Temple's inequality for a well between two plateaus

(a) A particle on the line has H = −d²/dx² + V with V = 12 tanh⁴x + 4 tanh²x − 4 tanh x (ħ²/2m = 1). E₀ is its lowest energy. Enclose E₀ from the mean and variance of H in simple states, with a proved bound on the next level.
(b) As in (a), with V = 36 tanh⁴x + 4 tanh²x − 4 tanh x.

Bounds are rounded outwards (lower ones down, upper ones up), ρ is rounded down, and energy variances are rounded up. Gaps and percentages come from the rounded numbers as printed.

(a) Put t = tanh x ∈ (−1, 1), so that t′ = 1 − t² and V = 12t⁴ + 4t² − 4t, which tends to 20 on the left and 12 on the right.

Let E₁ be the bottom of the rest of the spectrum. The Rosen–Morse potential V₀ = 63t²/4 − 7t/2 has levels eₙ = 63/4 − (7/2 − n)² − (49/16)/(7/2 − n)² while 7/2 − n > √7/2, and a continuum from 49/4. Since
  V − V₀ + 13/4 = 12t⁴ − 47t²/4 − t/2 + 13/4 = 12(t² − 1/2)² + (1/4)(1 − t)² ≥ 0
min–max gives E₁ ≥ 901/100 − 13/4 = 144/25.

If E₁ ≥ ρ, then (H − E₀)(H − ρ) ≥ 0, so a state of mean energy η < ρ and variance σ² gives Temple's bounds η − σ²/(ρ − η) ≤ E₀ ≤ η. Take ρ = 17/3.

For ψ = φ = e^(2x/3) sech³x, (H − 23/9)ψ = (12t⁴ − 8t²)φ. Averaging over the normalized φ², (n + 6)⟨tⁿ⁺¹⟩ = n⟨tⁿ⁻¹⟩ + (4/3)⟨tⁿ⟩, so ⟨t²⟩ = 5/27, ⟨t⁴⟩ = 163/2187, ⟨t⁶⟩ = 773/19683 and ⟨t⁸⟩ = 12689/531441. Then
  (ψ, (H − 23/9)ψ) = ⟨12t⁴ − 8t²⟩ = 652/729 − 40/27 = −428/729
  ‖(H − 23/9)ψ‖² = ⟨144t⁸ − 192t⁶ + 64t⁴⟩ = 203024/59049 − 49472/6561 + 10432/2187 = 39440/59049
so η = 23/9 − 428/729 = 1435/729 and σ² = 39440/59049 − (428/729)² < 0.324. Thus E₀ ≥ 1435/729 − 0.324/(17/3 − 1435/729) > 1.880.

So 1.880 ≤ E₀ ≤ 1.969, a gap of 3.3% of the zero-point energy (2.69). Numerically (uncertified) E₀ ≈ 1.9473. On the same scale the lower bound misses it by 2.5%, and the upper by 0.81%. Weinstein's η − σ, which is first order in σ, gives only E₀ ≥ 1.399 for this state.

(b) Put t = tanh x ∈ (−1, 1), so that t′ = 1 − t² and V = 36t⁴ + 4t² − 4t, which tends to 44 on the left and 36 on the right.

The Rosen–Morse potential V₀ = 99t²/4 − 9t/2 has levels eₙ = 99/4 − (9/2 − n)² − (81/16)/(9/2 − n)² while 9/2 − n > 3/2, and a continuum from 81/4. Since
  V − V₀ + 10/3 = 36t⁴ − 83t²/4 + t/2 + 10/3 = 36(t² − 3/10)² + (17/20)(t + 5/17)² + 101/5100 ≥ 0
min–max gives E₁ ≥ 2369/196 − 10/3 = 5147/588.

Take ρ = 26/3.

For ψ = φ = e^(x/2) sech⁴x, (H − 15/4)ψ = (36t⁴ − 16t²)φ. Averaging over the normalized φ², (n + 8)⟨tⁿ⁺¹⟩ = n⟨tⁿ⁻¹⟩ + ⟨tⁿ⟩, so ⟨t²⟩ = 1/8, ⟨t⁴⟩ = 3/80, ⟨t⁶⟩ = 1/64 and ⟨t⁸⟩ = 1/128. Then
  (ψ, (H − 15/4)ψ) = ⟨36t⁴ − 16t²⟩ = 27/20 − 2 = −13/20
  ‖(H − 15/4)ψ‖² = ⟨1296t⁸ − 1152t⁶ + 256t⁴⟩ = 81/8 − 18 + 48/5 = 69/40
so η = 15/4 − 13/20 = 31/10 and σ² = 69/40 − (13/20)² = 521/400. Thus E₀ ≥ 31/10 − (521/400)/(26/3 − 31/10) = 3829/1336 > 2.866.

So 2.866 ≤ E₀ ≤ 3.100, a gap of 6.4% of the zero-point energy (3.66). Numerically (uncertified) E₀ ≈ 3.0472. On the same scale the lower bound misses it by 5.0%, and the upper by 1.4%. Weinstein's η − σ, which is first order in σ, gives only E₀ ≥ 1.958 for this state.